Building the Kantorovich potential of four electrons on 10 sites of a Lieb lattice

A finite lattice model has four electrons, at most one per site. The sites are A (2,0), B (0,1), C (1,1), D (2,1), E (3,1), F (4,1), G (4,2), H (3,3), J (4,3), K (5,3):

      A
  B C D E F
          G
        H J K

The softened Coulomb pair energy 200/√(r² + 1) is rounded to w = 141, 115, 89, 82, 67, 63, 60, 53, 49, 47, 46, 44, 37 at squared distances r² = 1, 2, 4, 5, 8, 9, 10, 13, 16, 17, 18, 20, 29. The mean occupations are ρ = A 0.3, B 0.1, C 0.3, D 0.6, E 0.8, F 0.5, G 0.5, H 0.5, J 0.3, K 0.1. A plan is a mixture of configurations (lists of occupied sites) with these means, and V is the least mean repulsion of any plan. No quantum state with these occupations has less.

The pair energies are
   B   C   D   E   F   G   H   J   K
A 82 115 141 115  82  67  60  53  46
B    141  89  63  49  47  53  44  37
C        141  89  63  60  67  53  44
D            141  89  82  82  67  53
E                141 115  89  82  67
F                    141  82  89  82
G                        115 141 115
H                            141  89
J                                141

Given any potential u on the sites, call a configuration's repulsion minus its sum of u its net energy. If c is the lowest of the 210 net energies, averaging gives V ≥ c + Σ u_i ρ_i. Start from the potential of ρ less the one unit of charge nearest the site (its own first), rounded: u = A 248, B 166, C 221, D 302, E 328, F 291, G 295, H 248, J 243, K 193. The lowest is BDFJ, with c = 427 − 166 − 302 − 291 − 243 = −575, so V ≥ −575 + 1110.1 = 535.1.

If every lowest configuration has at most k electrons in a set S, but ρ(S) > k, raising u on S by δ gains δ(ρ(S) − k), until a fuller configuration ties. Each step scans many sets for an S with a large gain. It lists the configurations that are lowest, then one that ties with them soonest and its present net energy.
1. S = ACDEHK has ρ = 2.6 but gets 1 from BDFJ. AEHK has 4 there, at 466 − 248 − 328 − 248 − 193 = −551, so δ = 24/3 = 8. Now u = (256, 166, 229, 310, 336, 291, 295, 256, 243, 201), c = −583, V ≥ 547.9.
2. S = DEFG has ρ = 2.4 but gets at most 2 from AEHK, BDFJ. DEGH has 3 there, at 624 − 310 − 336 − 295 − 256 = −573, so δ = 10. Now u = (256, 166, 229, 320, 346, 301, 305, 256, 243, 201), c = −603, V ≥ 551.9.
3. S = ACD has ρ = 1.2 but gets 1 from BDFJ, DEGH. ADFJ has 2 there, at 521 − 256 − 320 − 301 − 243 = −599, so δ = 4. Now u = (260, 166, 233, 324, 346, 301, 305, 256, 243, 201), c = −607, V ≥ 552.7.
4. S = ABCEK has ρ = 1.6 but gets 1 from ADFJ, BDFJ, DEGH. AEGH has 2 there, at 561 − 260 − 346 − 305 − 256 = −606, so δ = 1. Now u = (261, 167, 234, 324, 347, 301, 305, 256, 243, 202), c = −608, V ≥ 553.3.
5. S = ABCDEFGK has ρ = 3.2 but gets 3 from ADFJ, AEGH, BDFJ, CEFJ, DEGH, DEHK. BDEG has 4 there, at 537 − 167 − 324 − 347 − 305 = −606, so δ = 2. Now u = (263, 169, 236, 326, 349, 303, 307, 256, 243, 204), c = −614, V ≥ 553.7.
6. S = FGK has ρ = 1.1 but gets 1 from ADFJ, AEGH, BDEG, BDFJ, CEFJ, DEGH, DEHK. DEGK has 2 there, at 573 − 326 − 349 − 307 − 204 = −613, so δ = 1. Now u = (263, 169, 236, 326, 349, 304, 308, 256, 243, 205), c = −615, V ≥ 553.8.
7. S = ABCDEFH has ρ = 3.1 but gets at most 3 from ADFJ, AEGH, BDEG, BDFJ, CEFJ, DEGH, DEGK, DEHK. CEFH has 4 there, at 531 − 236 − 349 − 304 − 256 = −614, so δ = 1. Now u = (264, 170, 237, 327, 350, 305, 308, 257, 243, 205), c = −618, V ≥ 553.9.
8. S = FGK has ρ = 1.1 but gets 1 from ADFJ, AEGH, BDEG, BDFJ, CEFH, CEFJ, DEGH, DEHK. DEGK has 2 there, at 573 − 327 − 350 − 308 − 205 = −617, so δ = 1. Now u = (264, 170, 237, 327, 350, 306, 309, 257, 243, 206), c = −619, V ≥ 554.

The lowest configurations can now be mixed into ρ, and such a plan attains the bound:
probability | configuration | repulsion | sum of u
0.2 | ADFJ | 141 + 82 + 53 + 89 + 67 + 89 = 521 | 1140
0.2 | CEFH | 89 + 63 + 67 + 141 + 89 + 82 = 531 | 1150
0.2 | DEGH | 141 + 82 + 82 + 115 + 89 + 115 = 624 | 1243
0.1 | AEGH | 115 + 67 + 60 + 115 + 89 + 115 = 561 | 1180
0.1 | BDEG | 89 + 63 + 47 + 141 + 82 + 115 = 537 | 1156
0.1 | CEFJ | 89 + 63 + 53 + 141 + 82 + 89 = 517 | 1136
0.1 | DEGK | 141 + 82 + 53 + 115 + 67 + 115 = 573 | 1192
Hence V = 0.2·521 + 0.2·531 + 0.2·624 + 0.1·561 + 0.1·537 + 0.1·517 + 0.1·573 = 554, which is 134.91 below the mean field, Σ_{i<j} w_ij ρ_i ρ_j = 688.91. Relative to that 134.91, the gap was 14% initially, 1.6% after step 2, 0.52% after step 4, 0.15% after step 6 and 0.074% after step 7.

Since c doesn't depend on ρ, the same u is a tangent bound for every other density:
charge moved | tangent bound | exact | an optimal plan
0.1 from A to F | 554 + 0.1·42 = 558.2 | 558.8 | 0.2 CEFH + 0.2 DEGH + 0.1 ADFJ + 0.1 AEGH + 0.1 BDFG + 0.1 CEFJ + 0.1 DEFJ + 0.1 DEGK
0.1 from D to E | 554 + 0.1·23 = 556.3 | 556.5 | 0.2 AEGH + 0.2 CEFH + 0.1 ADFJ + 0.1 BDEG + 0.1 CEFJ + 0.1 DEFJ + 0.1 DEGH + 0.1 DEGK
0.4 from E to K | 554 − 0.4·144 = 496.4 | 500.6 | 0.3 DFHK + 0.2 CEGK + 0.1 ADFJ + 0.1 ADGJ + 0.1 AEGH + 0.1 BDFJ + 0.1 CEGH
0.5 from H to G | 554 + 0.5·52 = 580 | 597 | 0.3 CEFG + 0.2 ADFG + 0.2 DEGJ + 0.1 AEGJ + 0.1 BDEG + 0.1 DEGK